The quantum defect of the 1s nf series around a charge 2 with an inner particle of mass 3 and charge −1

In atomic units and in the continuum, with a fixed centre, H = p₁²/6 + p₂²/2 − 2/r₁ − 2/r₂ + 1/r₁₂. Write its levels with L = 3 and odd parity as −6 + εₙ, for n = 4, 5, …, and bound εₙ.

Final and intermediate bounds are rounded outwards (lower ones down, upper ones up), with their coefficients rounded in the safe direction. Gaps come from the printed bounds.

1. Projection. Let P put particle 1 in e^(−6r), at −6. States orthogonal to P lie above −3/2 − 2 = −7/2 even without repulsion. As ⟨r₁²⟩ = 1/12 ≤ 0.289², Pr₁₂P ≤ √(r² + 0.289²)P, with r = r₂. By Cauchy–Schwarz 1/r₁₂ ≥ P(Pr₁₂P)⁻¹P, so the εₙ lie above the f levels of V = −2/r + 1/√(r² + 0.289²).

2. Tangents. With y = r/0.289, the repulsion is 0.289f(y)/r², where f = y²/√(1 + y²). Its slope y(y² + 2)/(1 + y²)^(3/2) rises until y = √2 and then stays above 1, so f lies above its tangents of slope at most 1, whose coefficients are rounded down here. Each gives a Coulomb potential with a 1/r² term, which is solved by lowering ℓ and n by some δ. The rows include the best of six tangents tried.
At y = 8/15, the line 0.836y − 0.196 gives V ≥ −1.164/r − 0.0567/r², δ = 3.5 − √(3.5² − 0.1134) ≤ 0.0163 and ε₄ ≥ −1.164²/(2·3.9837²) ≥ −0.042688.
At y = 3/4, the line 0.984y − 0.288 gives V ≥ −1.016/r − 0.0833/r², δ = 3.5 − √(3.5² − 0.1666) ≤ 0.0239 and ε₄ ≥ −1.016²/(2·3.9761²) ≥ −0.032647.
At y² = (√5 − 1)/2, the line y − 0.301 gives V ≥ −1/r − 0.0870/r², δ = 3.5 − √(3.5² − 0.174) ≤ 0.0250 and ε₄ ≥ −1²/(2·3.975²) = −800/25281 ≥ −0.031645.

3. Trial states. The cloud of e^(−6r) has the potential 1/r − (6 + 1/r)e^(−12r) < 1/r. So outer orbitals of charge 1 give εₙ ≤ −1/(2n²), by min–max. In particular ε₄ ≤ −1/32 = −0.03125.

Result: −0.031645 ≤ ε₄ ≤ −0.03125. Relative to the fully screened binding energy, 1/32, the gaps are 36.6% (slope 0.836), 4.5% (slope 0.984) and 1.3% (slope 1). Higher up, with the best of these lines each time:
−0.02021 ≤ −1²/(2·4.975²) ≤ ε₅ ≤ −1/50 = −0.02
−0.01401 ≤ −1²/(2·5.975²) ≤ ε₆ ≤ −1/72 ≤ −0.01388
−0.007862 ≤ −1²/(2·7.975²) ≤ ε₈ ≤ −1/128 ≤ −0.007812
−0.0012532 ≤ −1²/(2·19.975²) ≤ ε₂₀ ≤ −1/800 = −0.00125
Every member's quantum defect lies between 0 and 0.0250.

Second case. With a fixed centre, H = p₁²/6 + p₂²/2 − 3/r₁ − 3/r₂ + 1/r₁₂. Write its levels with L = 3 and odd parity as −27/2 + εₙ, for n = 4, 5, …, and bound εₙ.

1. Projection. Let P put particle 1 in e^(−9r), at −27/2. States orthogonal to P lie above −27/8 − 9/2 = −63/8 even without repulsion. As ⟨r₁²⟩ = 1/27 ≤ 0.193², Pr₁₂P ≤ √(r² + 0.193²)P, with r = r₂. By Cauchy–Schwarz 1/r₁₂ ≥ P(Pr₁₂P)⁻¹P, so the εₙ lie above the f levels of V = −3/r + 1/√(r² + 0.193²).

2. Tangents. With y = r/0.193, the repulsion is 0.193f(y)/r², where f = y²/√(1 + y²).
At y = 8/15, the line 0.836y − 0.196 gives V ≥ −2.164/r − 0.0379/r², δ = 3.5 − √(3.5² − 0.0758) ≤ 0.0109 and ε₄ ≥ −2.164²/(2·3.9891²) ≥ −0.14715.
At y = 3/4, the line 0.984y − 0.288 gives V ≥ −2.016/r − 0.0556/r², δ = 3.5 − √(3.5² − 0.1112) ≤ 0.0160 and ε₄ ≥ −2.016²/(2·3.984²) = −882/6889 ≥ −0.12804.
At y² = (√5 − 1)/2, the line y − 0.301 gives V ≥ −2/r − 0.0581/r², δ = 3.5 − √(3.5² − 0.1162) ≤ 0.0167 and ε₄ ≥ −2²/(2·3.9833²) ≥ −0.12606.

3. Trial states. The cloud of e^(−9r) has the potential 1/r − (9 + 1/r)e^(−18r) < 1/r. So outer orbitals of charge 2 give εₙ ≤ −2/n², by min–max. In particular ε₄ ≤ −1/8 = −0.125.

Result: −0.12606 ≤ ε₄ ≤ −0.125. Relative to the fully screened binding energy, 1/8, the gaps are 17.7% (slope 0.836), 2.4% (slope 0.984) and 0.85% (slope 1). Higher up, with the best of these lines each time:
−0.08054 ≤ −2²/(2·4.9833²) ≤ ε₅ ≤ −2/25 = −0.08
−0.05587 ≤ −2²/(2·5.9833²) ≤ ε₆ ≤ −1/18 ≤ −0.05555
−0.03139 ≤ −2²/(2·7.9833²) ≤ ε₈ ≤ −1/32 = −0.03125
−0.0050084 ≤ −2²/(2·19.9833²) ≤ ε₂₀ ≤ −1/200 = −0.005
Every member's quantum defect lies between 0 and 0.0167.

Third case. With a fixed centre, H = p₁²/6 + p₂²/2 − 4/r₁ − 4/r₂ + 1/r₁₂. Write its levels with L = 3 and odd parity as −24 + εₙ, for n = 4, 5, …, and bound εₙ.

1. Projection. Let P put particle 1 in e^(−12r), at −24. States orthogonal to P lie above −6 − 8 = −14 even without repulsion. As ⟨r₁²⟩ = 1/48 ≤ 0.145², Pr₁₂P ≤ √(r² + 0.145²)P, with r = r₂. By Cauchy–Schwarz 1/r₁₂ ≥ P(Pr₁₂P)⁻¹P, so the εₙ lie above the f levels of V = −4/r + 1/√(r² + 0.145²).

2. Tangents. With y = r/0.145, the repulsion is 0.145f(y)/r², where f = y²/√(1 + y²).
At y = 8/15, the line 0.836y − 0.196 gives V ≥ −3.164/r − 0.0285/r², δ = 3.5 − √(3.5² − 0.057) ≤ 0.00816 and ε₄ ≥ −3.164²/(2·3.99184²) ≥ −0.31413.
At y = 3/4, the line 0.984y − 0.288 gives V ≥ −3.016/r − 0.0418/r², δ = 3.5 − √(3.5² − 0.0836) ≤ 0.0120 and ε₄ ≥ −3.016²/(2·3.988²) ≥ −0.28598.
At y² = (√5 − 1)/2, the line y − 0.301 gives V ≥ −3/r − 0.0437/r², δ = 3.5 − √(3.5² − 0.0874) ≤ 0.0126 and ε₄ ≥ −3²/(2·3.9874²) ≥ −0.28304.

3. Trial states. The cloud of e^(−12r) has the potential 1/r − (12 + 1/r)e^(−24r) < 1/r. So outer orbitals of charge 3 give εₙ ≤ −9/(2n²), by min–max. In particular ε₄ ≤ −9/32 = −0.28125.

Result: −0.28304 ≤ ε₄ ≤ −0.28125. Relative to the fully screened binding energy, 9/32, the gaps are 11.7% (slope 0.836), 1.7% (slope 0.984) and 0.64% (slope 1). Higher up, with the best of these lines each time:
−0.18092 ≤ −3²/(2·4.9874²) ≤ ε₅ ≤ −9/50 = −0.18
−0.12553 ≤ −3²/(2·5.9874²) ≤ ε₆ ≤ −1/8 = −0.125
−0.07054 ≤ −3²/(2·7.9874²) ≤ ε₈ ≤ −9/128 ≤ −0.07031
−0.011265 ≤ −3²/(2·19.9874²) ≤ ε₂₀ ≤ −9/800 = −0.01125
Every member's quantum defect lies between 0 and 0.0126.